Bose–Hubbard model on the square-kagome lattice at filling 1/2

Each site of the infinite square-kagome lattice (a square array of squares of A sites, whose facing sides form triangles with a shared tip B) holds any number of bosons, n = b†b. An A site (2/3 of all) has 2 square bonds and 2 tip bonds, and a B site has 4 tip bonds.
H = −Σ_square K_ij − ½ Σ_tip K_ij + Σ u_i, with K_ij = b_i†b_j + h.c. and u = 5n(n − 1), to which B sites add 4n.
Bound e, the lowest energy per site at mean density ⟨n⟩ = 1/2.

Bounds and percentage ranges are rounded outwards (lower ends down, upper ends up). Gaps and other percentages come from the printed numbers.

Anderson's bound writes H as a sum of overlapping cluster Hamiltonians h, each at least its lowest level. A chemical potential handles the density: replacing u by v = u − 0.2n shifts e by −0.1. Each h conserves N = Σ n, so small N can be diagonalized (levels at or near the minimum are rounded down, to certified floors). For the tail of large N, h is bounded by a sum of one-site floors, since ±K_ij ≤ n_i + n_j.
A square bond has h = −K₁₂ + (1/3)(v₁ + v₂). On |1, 1⟩, |2, 0⟩ (symmetrized) it is [−2/15, −2; −2, 3.2]. For N = 0…2 the lowest levels are 0, −1.067, −1.0701. For whole n the floor is (5/3)n² − (41/15)n ≥ 2n − 46/15 on each end, so h ≥ 2N − 92/15, which is at least −0.1334 from N = 3 on.
A tip bond, from A to B, has h = −½K₁₂ + (1/6)v₁ + ¼v₂. On |0, 2⟩, |1, 1⟩, |2, 0⟩ it is [4.4, −½√2, 0; −½√2, 11/12, −½√2; 0, −½√2, 1.6]. For N = 0…2 the lowest levels are 0, −0.243, 0.382. For whole n the floor is (5/6)n² − (41/30)n ≥ 0.6n − 17/15 on A and 1.25n² − 0.8n ≥ 0.6n − 0.15 on B, so h ≥ 0.6N − 77/60, which is at least −0.0834 from N = 2 on.
So e ≥ 0.1 + 2/3 × (−1.0701) + 4/3 × (−0.243) ≥ −0.938.

For the star of bonds around an A site, let h be 0.54u − 0.24n at the centre, plus the mean of 0.4u − 0.23n − K over its 2 square neighbours, plus the mean of 0.255u − 0.155n − 0.58K over its 2 tip neighbours. For N = 0…6 the lowest levels are 0, −0.956, −1.314, −1.3162, −1.002, −0.483, 0.72. For whole n the floor is 2.7n² − 4.52n ≥ 1.5n − 3.32 on the centre, n² − 1.615n ≥ 1.5n − 2.23 on each of 2 tips and 0.6375n² − 0.495n ≥ 1.5n − 1.44 on each of 2 tips, so h ≥ 1.5N − 10.66, which is at least −0.16 from N = 7 on.
For the star of bonds around a B site, let h be 0.49u − 0.11n at the centre, plus the mean of 0.12u + 0.1n − 0.84K over its 4 tip neighbours. For N = 0…5 the lowest levels are 0, −0.067, −0.102, −0.1012, −0.054, 0.112, and none is below 0.342 from there to N = 8. For whole n the floor is 2.45n² − 1.44n ≥ 0.3n on the centre and 0.15n² − 0.335n ≥ 0.3n − 0.67 on each of 4 tips, so h ≥ 0.3N − 2.68, which is at least 0.02 from N = 9 on.
The stars add up to H with u replaced by u − 0.42n, so e ≥ 0.21 + 2/3 × (−1.3162) + 1/3 × (−0.102) ≥ −0.702.

Trial states bound e from above. The best Gutzwiller product of one-site states that was found has probabilities P(0), P(1), … ≈ 0.337, 0.634, 0.029, <0.001, … with |⟨b⟩| = 0.66 on A, and 0.887, 0.112, 0.001, <0.001, … with |⟨b⟩| = 0.33 on B. From its unrounded amplitudes, on-site energy 0.357 and hopping −0.871 give e ≤ −0.514. Products of clusters of 2 and 1 sites, holding 1/2 of the square bonds, give −0.543. Those of 3 sites, holding 1/2 of the square bonds and 1/2 of the tip bonds, give −0.553. Those of 4 and 1 sites, holding all the square bonds, give −0.586.

In the table, a cluster's bonds first have equal weights within a class, each with its share of its ends. Then each u, n and bond gets its own weight. The chemical potential is optimized for every entry. Sectors up to the listed N (lower for a row's smaller clusters) are certified one by one, on symmetric states, which hold the lowest level by Perron–Frobenius. A double star is a bond and every bond that touches it. A star's rim is the bonds among its tips. 'With all neighbours' adds every adjacent site, and all bonds among them. An asterisk means that the tail's floor is reached, so a higher N could do better. Gaps from the reweighted bounds to −0.586 are relative to T = 0.897, the size of the hopping energy in the cluster product.
clusters | sites | N ≤ | states in the largest sector | e ≥ (equal) | e ≥ (reweighted) | gap | seconds
bonds | 2, 2 | 24 | 25 | −0.936 | −0.824 | 27% | 0.3
triangles | 3 | 5 | 12 | −0.757 | −0.757 | 19% | 0.06
4-rings + tip bonds | 4, 2 | 12 | 72 | −0.836 | −0.747* | 18% | 0.6
stars | 5, 5 | 8 | 175 | −0.722 | −0.701 | 13% | 0.5
stars with their rims | 5, 5 | 8 | 255 | −0.725 | −0.700 | 13% | 0.6
double stars | 7, 7 | 10 | 4900 | −0.696 | −0.675 | 9.9% | 5
bonds with all neighbours | 7, 7 | 10 | 4900 | −0.693 | −0.672 | 9.6% | 7
triangles with all neighbours | 9 | 16 | 220935 | −0.674 | −0.653 | 7.5% | 200

Once averaged over the lattice's symmetries, a state has the same ⟨n⟩, ⟨u⟩ and ⟨K⟩ throughout each class, and reweighting exploits that. The optimum of the equally weighted triangles with all neighbours has these uncertified averages:
part | averages | its best share of the class's u or K
α: 2 A sites of degree 4 | ⟨n⟩ = 0.70, ⟨u⟩ = 0.23 | 0.60
β: 1 B site of degree 4 | ⟨n⟩ = 0.09, ⟨u⟩ = 0.37 | 0.87
γ: 2 A sites of degree 3 | ⟨n⟩ = 0.70, ⟨u⟩ = 0.28 | 0.35
δ: 2 B sites of degree 2 | ⟨n⟩ = 0.10, ⟨u⟩ = 0.39 | 0.13
ε: 2 A sites of degree 2 | ⟨n⟩ = 0.72, ⟨u⟩ = 0.26 | 0.05
1 square bond α–α | ⟨K⟩ = 0.97 | 0.33
2 tip bonds α–β | ⟨K⟩ = 0.37 | 0.47
2 square bonds α–γ | ⟨K⟩ = 1.01 | 0.50
2 tip bonds α–δ | ⟨K⟩ = 0.47 | 0.13
2 tip bonds β–ε | ⟨K⟩ = 0.41 | 0.37
2 tip bonds γ–δ | ⟨K⟩ = 0.47 | 0.03
1 square bond γ–γ | ⟨K⟩ = 1.03 | 0.16
1 square bond ε–ε | ⟨K⟩ = 1.11 | 0.01
After reweighting, ⟨u⟩ = 0.26 on A sites, ⟨u⟩ = 0.40 on B sites, ⟨K⟩ = 1.01 on square bonds and ⟨K⟩ = 0.42 on tip bonds. Leaving the weights of n, of u or of the bonds unoptimized gives −0.655, −0.661 or −0.673. With all weights free, also making equivalent sites agree on every P(n) up to n = 4 adds nothing visible. At the reweighted optimum (−0.653) the 9-site cluster has N = 4 and 5 with weights 0.50 and 0.50. Thus −0.653 ≤ e ≤ −0.586, and the Gutzwiller bound is too high by 8.0% to 16% of T.

With the hopping scaled by s, using reweighted bonds with all neighbours:
s | e ≥ | Gutzwiller e ≤ | its largest |⟨b⟩|
1/4 | −0.105 | −0.072 | 0.47
1/2 | −0.253 | −0.173 | 0.53
3/4 | −0.444 | −0.318 | 0.60
5/4 | −0.928 | −0.749 | 0.69
3/2 | −1.203 | −1.009 | 0.72
2 | −1.792 | −1.577 | 0.74
As e is concave in s, the true hopping energy at s = 1 is at least (−1.792 + 0.586)/1 = −1.206 and at most (−0.586 + 0.253)/0.5 = −0.666.